5 to 69 fermions held together by a Coulomb-plus-linear potential

N identical fermions move in the three-dimensional continuum at zero total momentum, with H = Σpᵢ²/2m + Σv(rᵢⱼ) over all pairs and v(r) = r − 0.5/r. Units are ħ = m = 1. They have two spin states. Bound the bottom E of the spectrum when these hold 3 + 2, 4 + 3, 8 + 8 or 35 + 34 particles.

Bounds are rounded outwards (lower ones down, upper ones up), with each boson energy in the summary rounded up. Gaps come from the printed numbers.

Pairs. At zero total momentum H is the sum over pairs of ap² + v with a = 2/N (Hall–Post), so an even pair is above that operator's lowest even level, and an odd pair above its lowest odd one. Even pairs outnumber odd ones by at most Σ(column − row) over the Young diagram whose columns are the spin populations.
Stars. H is also half the sum, over each choice of a central particle, of the others moving independently around it in ap² + v with a = 1/(N − 1) (Lévy-Leblond). They must fill its levels by Pauli's rule. Let Fₙ be the sum of the lowest n states; labels such as 1p count the levels within a partial wave. A spin state with n particles then contributes [(N − n)Fₙ + nFₙ₋₁]/2.
Upper bounds come from determinants of oscillator orbitals, the lowest being exp(−r²/2s), filled in the order x, y, z, xx, xy, xz, yy, …. With Q quanta, their internal kinetic energy is (Q + (3/2)(N − 1))/2s, and their potential energy is a sum of Talmi integrals Iₖ, the means of v in the densities r²ᵏ exp(−r²/2s). As v is concave in r², any tangent α + λr² lies above it, and that solvable problem bounds E from the same side (envelope theory).

N = 3 + 2. At a = 2/5 the even and odd levels are at least 1.090 and 2.114. The diagram gives −2, so at least 6 of the 10 pairs are odd, and E ≥ 4 × 1.090 + 6 × 2.114 ≥ 17.04. At a = 1/4 the lowest states are at or above 0.701 (1s) and 1.687 (1p ×3), so E ≥ F₃ + 3 F₂ + F₁ = 1 × 4.075 + 3 × 2.388 + 1 × 0.701 ≥ 11.94. The determinant has Q = 3 and ⟨H⟩ = 4.5/s + (7/2)I₀ + (11/2)I₁ + I₂. At s = 0.492, I₀, I₁, … ≈ 0.5506, 1.113, 1.488, so ⟨H⟩ ≈ 9.15 + 9.54 and E ≤ 18.69. The tangent at r = 1.49 has α ≈ 0.2416 and λ ≈ 0.4111, so E ≤ 10α + 9√(10λ) ≤ 20.67.

N = 4 + 3. At a = 2/7 the even and odd levels are at least 0.812 and 1.804. The diagram gives −6, so on average at least 13.5 of the 21 pairs are odd, and E ≥ 7.5 × 0.812 + 13.5 × 1.804 ≥ 30.44. At a = 1/6 the lowest states are at or above 0.357 (1s) and 1.348 (1p ×3), so E ≥ 1.5 F₄ + 4 F₃ + 1.5 F₂ = 1.5 × 4.401 + 4 × 3.053 + 1.5 × 1.705 ≥ 21.37. The determinant has Q = 5 and ⟨H⟩ = 7/s + 6I₀ + (25/2)I₁ + (5/2)I₂. At s = 0.384, I₀, I₁, … ≈ 0.3451, 0.8893, 1.239, so ⟨H⟩ ≈ 18.229 + 16.284 and E ≤ 34.52. The tangent at r = 1.35 has α ≈ 0.1194 and λ ≈ 0.4720, so E ≤ 21α + 14√(14λ) ≤ 38.50.

N = 8 + 8. At a = 1/8 the even and odd levels are at least 0.097 and 1.119. The diagram gives −48, so at least 84 of the 120 pairs are odd, and E ≥ 36 × 0.097 + 84 × 1.119 ≥ 97.4. At a = 1/15 the lowest states are at or above −0.576 (1s), 0.633 (1p ×3), 0.828 (2s) and 1.204 (1d ×5), so E ≥ 8 F₈ + 8 F₇ = 8 × 5.763 + 8 × 4.559 ≥ 82.5. The determinant has Q = 22 and ⟨H⟩ = 22.25/s + (345/16)I₀ + (137/2)I₁ − (77/8)I₂ + (63/2)I₃ + (129/16)I₄. At s = 0.226, I₀, I₁, … ≈ −0.080561, 0.45204, 0.76623, 1.0036, 1.2003, so ⟨H⟩ ≈ 98.5 + 63.1 and E ≤ 161.6. The tangent at r = 1.17 has α ≈ −0.05603 and λ ≈ 0.5834, so E ≤ 120α + 44.5√(32λ) ≤ 185.6.

N = 35 + 34. At a = 2/69 the even and odd levels are at least −1.987 and −0.053. The diagram gives −1122, so at least 1734 of the 2346 pairs are odd, and E ≥ 612 × (−1.987) + 1734 × (−0.053) ≥ −1308. At a = 1/68 the lowest states are at or above −4.163 (1s), −0.788 (1p ×3), −0.731 (2s), 0.036 (1d ×5), 0.131 (2p ×3), 0.186 (3s), 0.477 (1f ×7), 0.587 (2d ×5), 0.676 (3p ×3), 0.730 (4s) and 0.793 (1g ×9), so E ≥ 17 F₃₅ + 35 F₃₄ + 17 F₃₃ = 17 × 6.498 + 35 × 5.705 + 17 × 4.912 ≥ 393. The determinant has Q = 206 and ⟨H⟩ = 154/s + ⟨V⟩. At s = 0.0841, ⟨H⟩ ≈ 1831 + 167 and E ≤ 1998. The tangent at r = 0.903 has α ≈ −0.3791 and λ ≈ 0.8932, so E ≤ 2346α + 308√(138λ) ≤ 2531.

Summary. The first bound puts every pair in the even level. The gap is between the best lower bound and the upper one, relative to the trial state's kinetic energy.
N | no Pauli rule | parity | stars | upper bound | gap
3 + 2 | 10.90 | 17.04 | 11.94 | 18.69 | 18% (parity)
4 + 3 | 17.05 | 30.44 | 21.37 | 34.52 | 22% (parity)
8 + 8 | 11.6 | 97.4 | 82.5 | 161.6 | 65% (parity)
35 + 34 | −4662 | −1308 | 393 | 1998 | 88% (stars)
Subtracting the energy of a Gaussian state of as many bosons proves that antisymmetry costs at least 17.04 − 11.26 = 5.78 for N = 5, 30.44 − 17.96 = 12.48 for N = 7, 97.4 − 21.5 = 75.9 for N = 16 and 393 + 3894 = 4287 for N = 69.